The spin of five strongly repelling electrons on a seven-site cluster with 11 bonds

The seven sites have one orbital each, and the 11 bonds are 1–2–3–4–5–6, 1–4, 2–5, 2–6, 3–6, 4–6 and 5–7. The Hamiltonian is H = −t Σ hᵢⱼ + U Σ nᵢ↑nᵢ↓, where hᵢⱼ = Σσ (c†ᵢσ cⱼσ + h.c.) hops along a bond. Here t = −1, so energies are in units of |t|.

This finite Hubbard model holds five electrons, and E(S) is its lowest energy with total spin S. Which spin does the ground state have at large U, and from which U on can that be proved?

Each U that suffices for the proof is rounded up, as are bounds marked ≤. Ratios come from the printed numbers.

The one-electron levels are −2.535068, −1.471520, −0.610290, 0, 0.315820, 0.792901 and 3.508158. The fully polarized state fills the lowest five, for an energy of −4.3011 at any U. Let T be the hopping, P project on states with no doubly occupied site, and Q = 1 − P. At U = ∞ only PTP is left.

S | multiplets in P | in Q | lowest of T | lowest of PTP
1/2 | 105 | 385 | −8.6235 | −4.55155
3/2 | 84 | 140 | −7.1519 | −4.43607
5/2 | 21 | 0 | −4.3011 | −4.30106

The doublet wins at U = ∞, and since that state feels no repulsion, its energy E* ≈ −4.55155 is an upper bound at every U. For another spin, let γ be the height of PTP above E*, and κ the depth of T below E*, so that Q(H − E*)Q ≥ U − κ. With B = QTP, the Schur complement shows that this spin lies above E* once U > κ + ‖B(PTP − E*)⁻¹B†‖, and more crudely once U > κ + ‖B‖²/γ. For S = 3/2 the crude value is about 2.6004 + 16.79/0.11548. Keeping all of QHQ gives the exact U at which the spin passes E*. Each value is rounded up and verified (0.03 s in all), and covers every larger U. S = 5/2 has no states in Q, and stays above E*.

S | κ | γ | ‖B‖² | U that suffices: crude | with the resolvent | with all of QHQ
3/2 | 2.6004 | 0.11548 | 16.79 | 148 | 57.7 | 52.9

So the ground state is a doublet for every U ≥ 52.9. The crude test asks for 2.8 times that, and the resolvent for 1.09 times. The doublet's own energy is lower at finite U, and an upper bound found at one U holds for all smaller U. Using it in place of E* extends the proof a step at a time.

from U | E(1/2) ≤ | first other spin to reach it | proved down to U
52.9 | −4.7090 | 3/2 | 22
22 | −4.9363 | 3/2 | 11.5
11.5 | −5.2824 | 3/2 | 6.17
6.17 | −5.8325 | 3/2 | 2.81
2.81 | −6.7732 | 3/2 | 0.66
0.66 | −8.0650 | none | 0

Together these prove S = 1/2 for all U ≥ 0. Uncertified values of E(S) − E*, for the spins that depend on U, are:

U | S = 1/2 | S = 3/2
2 | −2.621 | −1.580
5 | −1.516 | −0.872
10 | −0.834 | −0.451
20 | −0.424 | −0.182
50 | −0.167 | −0.006
100 | −0.083 | 0.054
200 | −0.041 | 0.085

Other electron numbers N < 7 go the same way. Near ties at U = ∞ are left undecided.

N | E* | other S | κ | γ | ‖B‖² | U with the resolvent | with all of QHQ
2 | −4.0332 (S = 0) | 1 | −0.0266 | 0.0266 | 0.00 | 0 | 0
3 | −5.1314 (S = 1/2) | 3/2 | −0.5145 | 0.5145 | 0.00 | 0 | 0
4 | −5.3481 (S = 1) | 0 | 2.6651 | 0.0288 | 20.87 | 251 | 245
4 | the same | 2 | −0.7312 | 0.7312 | 0.00 | 0 | 0
6 | −3.508 (S = 2 or 3, within 0.01) | – | – | – | – | – | –